A ground-state mean from energy bounds: the transverse-field Ising model on a triangle

Each site has a spin ½ with Pauli matrices X, Y, Z, and a string is a product of these. Enclose ⟨O⟩ in any ground state, for
  (a) H = −3Z₁Z₂ − 3Z₁Z₃ − 3Z₂Z₃ − 5X₁ − 5X₂ − 5X₃
    O = X₁ + X₂ + X₃
  (b) H = −3Z₁Z₂ − 3Z₁Z₃ − 3Z₂Z₃ − 4X₁ − 4X₂ − 4X₃
    O = X₁ + X₂ + X₃
  (c) H = Z₁Z₂ + Z₁Z₃ + Z₂Z₃ − 2X₁ − 5X₂ − 2X₃
    O = −Z₁Z₂ − Z₁Z₃ − Z₂Z₃
  (d) H = −3Z₁Z₂ − 3Z₁Z₃ − 3Z₂Z₃ − 5X₁ − 5X₂ − 5X₃
    O = X₁

Bounds are rounded outwards (lower ones down, upper ones up). Percentages come from the rounded numbers as printed.

(a) For an upper bound, take the state (unnormalized, with Z = 1 on ↑):
  2|↑↑↑⟩ + |↑↑↓⟩ + |↑↓↑⟩ + |↑↓↓⟩ + |↓↑↑⟩ + |↓↑↓⟩ + |↓↓↑⟩ + 2|↓↓↓⟩ on sites 1, 2 and 3, with ⟨X₁⟩ = ⟨X₂⟩ = ⟨X₃⟩ = 6/7, ⟨Z₁Z₂⟩ = ⟨Z₁Z₃⟩ = ⟨Z₂Z₃⟩ = 3/7
This gives ⟨H⟩ = −3·(3/7) − 3·(3/7) − 3·(3/7) − 5·(6/7) − 5·(6/7) − 5·(6/7) = −117/7 ≤ −16.7142.

If K = H + λO has ⟨K⟩ ≥ L in every state, then in a ground state λ⟨O⟩ is at least L minus the trial energy.

For λ = 2, K = −3Z₁Z₂ − 3Z₁Z₃ − 3Z₂Z₃ − 3X₁ − 3X₂ − 3X₃. On any set of mutually anticommuting strings P, Σ⟨P⟩² ≤ 1, because the operator Σ⟨P⟩P has the mean Σ⟨P⟩² and squares to that same number. These inequalities can be added with weights. The weighted sets
  1 × {Z₁Z₂, X₁}
  1 × {Z₁Z₃, X₃}
  1 × {Z₂Z₃, X₂}
add up to ⟨Z₁Z₂⟩² + ⟨Z₁Z₃⟩² + ⟨Z₂Z₃⟩² + ⟨X₁⟩² + ⟨X₂⟩² + ⟨X₃⟩² ≤ 3. By Cauchy–Schwarz, with each squared coupling divided by its coefficient in that sum,
  ⟨K⟩² ≤ 3·(9 + 9 + 9 + 9 + 9 + 9) = 162,
so ⟨O⟩ ≥ (−√162 + 16.7142)/2 ≥ 1.993.

For λ = −4, K = −3Z₁Z₂ − 3Z₁Z₃ − 3Z₂Z₃ − 9X₁ − 9X₂ − 9X₃. The weighted sets
  1 × {Z₁Z₂, X₁}
  1 × {Z₁Z₃, X₃}
  1 × {Z₂Z₃, X₂}
add up to ⟨Z₁Z₂⟩² + ⟨Z₁Z₃⟩² + ⟨Z₂Z₃⟩² + ⟨X₁⟩² + ⟨X₂⟩² + ⟨X₃⟩² ≤ 3. By Cauchy–Schwarz,
  ⟨K⟩² ≤ 3·(9 + 9 + 9 + 81 + 81 + 81) = 810,
so ⟨O⟩ ≤ (√810 − 16.7142)/4 ≤ 2.937.

Hence 1.993 ≤ ⟨O⟩ ≤ 2.937, which is 16% of [−3, 3]. Numerically (uncertified) ⟨O⟩ ≈ 2.606.

(b) For an upper bound, take the state:
  7|↑↑↑⟩ + 3|↑↑↓⟩ + 3|↑↓↑⟩ + 3|↑↓↓⟩ + 3|↓↑↑⟩ + 3|↓↑↓⟩ + 3|↓↓↑⟩ + 7|↓↓↓⟩ on sites 1, 2 and 3, with ⟨X₁⟩ = ⟨X₂⟩ = ⟨X₃⟩ = 15/19, ⟨Z₁Z₂⟩ = ⟨Z₁Z₃⟩ = ⟨Z₂Z₃⟩ = 10/19
This gives ⟨H⟩ = −3·(10/19) − 3·(10/19) − 3·(10/19) − 4·(15/19) − 4·(15/19) − 4·(15/19) = −270/19 ≤ −14.2105.

For λ = 2, K = −3Z₁Z₂ − 3Z₁Z₃ − 3Z₂Z₃ − 2X₁ − 2X₂ − 2X₃. The weighted sets
  1 × {Z₁Z₂, X₁}
  1 × {Z₁Z₃, X₃}
  1 × {Z₂Z₃, X₂}
add up to ⟨Z₁Z₂⟩² + ⟨Z₁Z₃⟩² + ⟨Z₂Z₃⟩² + ⟨X₁⟩² + ⟨X₂⟩² + ⟨X₃⟩² ≤ 3. By Cauchy–Schwarz,
  ⟨K⟩² ≤ 3·(9 + 9 + 9 + 4 + 4 + 4) = 117,
so ⟨O⟩ ≥ (−√117 + 14.2105)/2 ≥ 1.696.

For λ = −4, K = −3Z₁Z₂ − 3Z₁Z₃ − 3Z₂Z₃ − 8X₁ − 8X₂ − 8X₃. The weighted sets
  1 × {Z₁Z₂, X₁}
  1 × {Z₁Z₃, X₃}
  1 × {Z₂Z₃, X₂}
add up to ⟨Z₁Z₂⟩² + ⟨Z₁Z₃⟩² + ⟨Z₂Z₃⟩² + ⟨X₁⟩² + ⟨X₂⟩² + ⟨X₃⟩² ≤ 3. By Cauchy–Schwarz,
  ⟨K⟩² ≤ 3·(9 + 9 + 9 + 64 + 64 + 64) = 657,
so ⟨O⟩ ≤ (√657 − 14.2105)/4 ≤ 2.856.

Hence 1.696 ≤ ⟨O⟩ ≤ 2.856, which is 19% of [−3, 3]. Numerically ⟨O⟩ ≈ 2.387.

(c) For an upper bound, take the state:
  3|↑↑↑⟩ + 4|↑↑↓⟩ + 4|↑↓↑⟩ + 4|↑↓↓⟩ + 4|↓↑↑⟩ + 4|↓↑↓⟩ + 4|↓↓↑⟩ + 3|↓↓↓⟩ on sites 1, 2 and 3, with ⟨X₁⟩ = ⟨X₂⟩ = ⟨X₃⟩ = 56/57, ⟨Z₁Z₂⟩ = ⟨Z₁Z₃⟩ = ⟨Z₂Z₃⟩ = −7/57
This gives ⟨H⟩ = −7/57 − 7/57 − 7/57 − 2·(56/57) − 5·(56/57) − 2·(56/57) = −175/19 ≤ −9.2105.

For λ = 1, K = −2X₁ − 5X₂ − 2X₃. The weighted sets
  2 × {X₁}
  5 × {X₂}
  2 × {X₃}
add up to 2⟨X₁⟩² + 5⟨X₂⟩² + 2⟨X₃⟩² ≤ 9. By Cauchy–Schwarz,
  ⟨K⟩² ≤ 9·(4/2 + 25/5 + 4/2) = 81,
so ⟨O⟩ ≥ (−√81 + 9.2105) ≥ 0.210.

For λ = −1, K = 2Z₁Z₂ + 2Z₁Z₃ + 2Z₂Z₃ − 2X₁ − 5X₂ − 2X₃. The weighted sets
  1 × {Z₁Z₂, X₁}
  2 × {Z₁Z₂, X₂}
  1 × {Z₁Z₃, X₁}
  2 × {Z₁Z₃, X₃}
  3 × {Z₂Z₃, X₂}
add up to 3⟨Z₁Z₂⟩² + 3⟨Z₁Z₃⟩² + 3⟨Z₂Z₃⟩² + 2⟨X₁⟩² + 5⟨X₂⟩² + 2⟨X₃⟩² ≤ 9. By Cauchy–Schwarz,
  ⟨K⟩² ≤ 9·(4/3 + 4/3 + 4/3 + 4/2 + 25/5 + 4/2) = 117,
so ⟨O⟩ ≤ (√117 − 9.2105) ≤ 1.607.

Hence 0.210 ≤ ⟨O⟩ ≤ 1.607, which is 23% of [−3, 3]. Numerically ⟨O⟩ ≈ 0.410.

(d) For an upper bound, take the state:
  2|↑↑↑⟩ + |↑↑↓⟩ + |↑↓↑⟩ + |↑↓↓⟩ + |↓↑↑⟩ + |↓↑↓⟩ + |↓↓↑⟩ + 2|↓↓↓⟩ on sites 1, 2 and 3, with ⟨X₁⟩ = ⟨X₂⟩ = ⟨X₃⟩ = 6/7, ⟨Z₁Z₂⟩ = ⟨Z₁Z₃⟩ = ⟨Z₂Z₃⟩ = 3/7
This gives ⟨H⟩ = −3·(3/7) − 3·(3/7) − 3·(3/7) − 5·(6/7) − 5·(6/7) − 5·(6/7) = −117/7 ≤ −16.7142.

For λ = 4, K = −3Z₁Z₂ − 3Z₁Z₃ − 3Z₂Z₃ − X₁ − 5X₂ − 5X₃. The weighted sets
  1 × {Z₁Z₂, X₁}
  2 × {Z₁Z₂, X₂}
  3 × {Z₁Z₃, X₃}
  2 × {Z₂Z₃, X₂}
  1 × {Z₂Z₃, X₃}
add up to 3⟨Z₁Z₂⟩² + 3⟨Z₁Z₃⟩² + 3⟨Z₂Z₃⟩² + ⟨X₁⟩² + 4⟨X₂⟩² + 4⟨X₃⟩² ≤ 9. By Cauchy–Schwarz,
  ⟨K⟩² ≤ 9·(9/3 + 9/3 + 9/3 + 1 + 25/4 + 25/4) = 405/2,
so ⟨O⟩ ≥ (−√(405/2) + 16.7142)/4 ≥ 0.620.

From above we keep the trivial ⟨O⟩ ≤ 1.

Hence 0.620 ≤ ⟨O⟩ ≤ 1.000, which is 19% of [−1, 1]. Numerically ⟨O⟩ ≈ 0.869.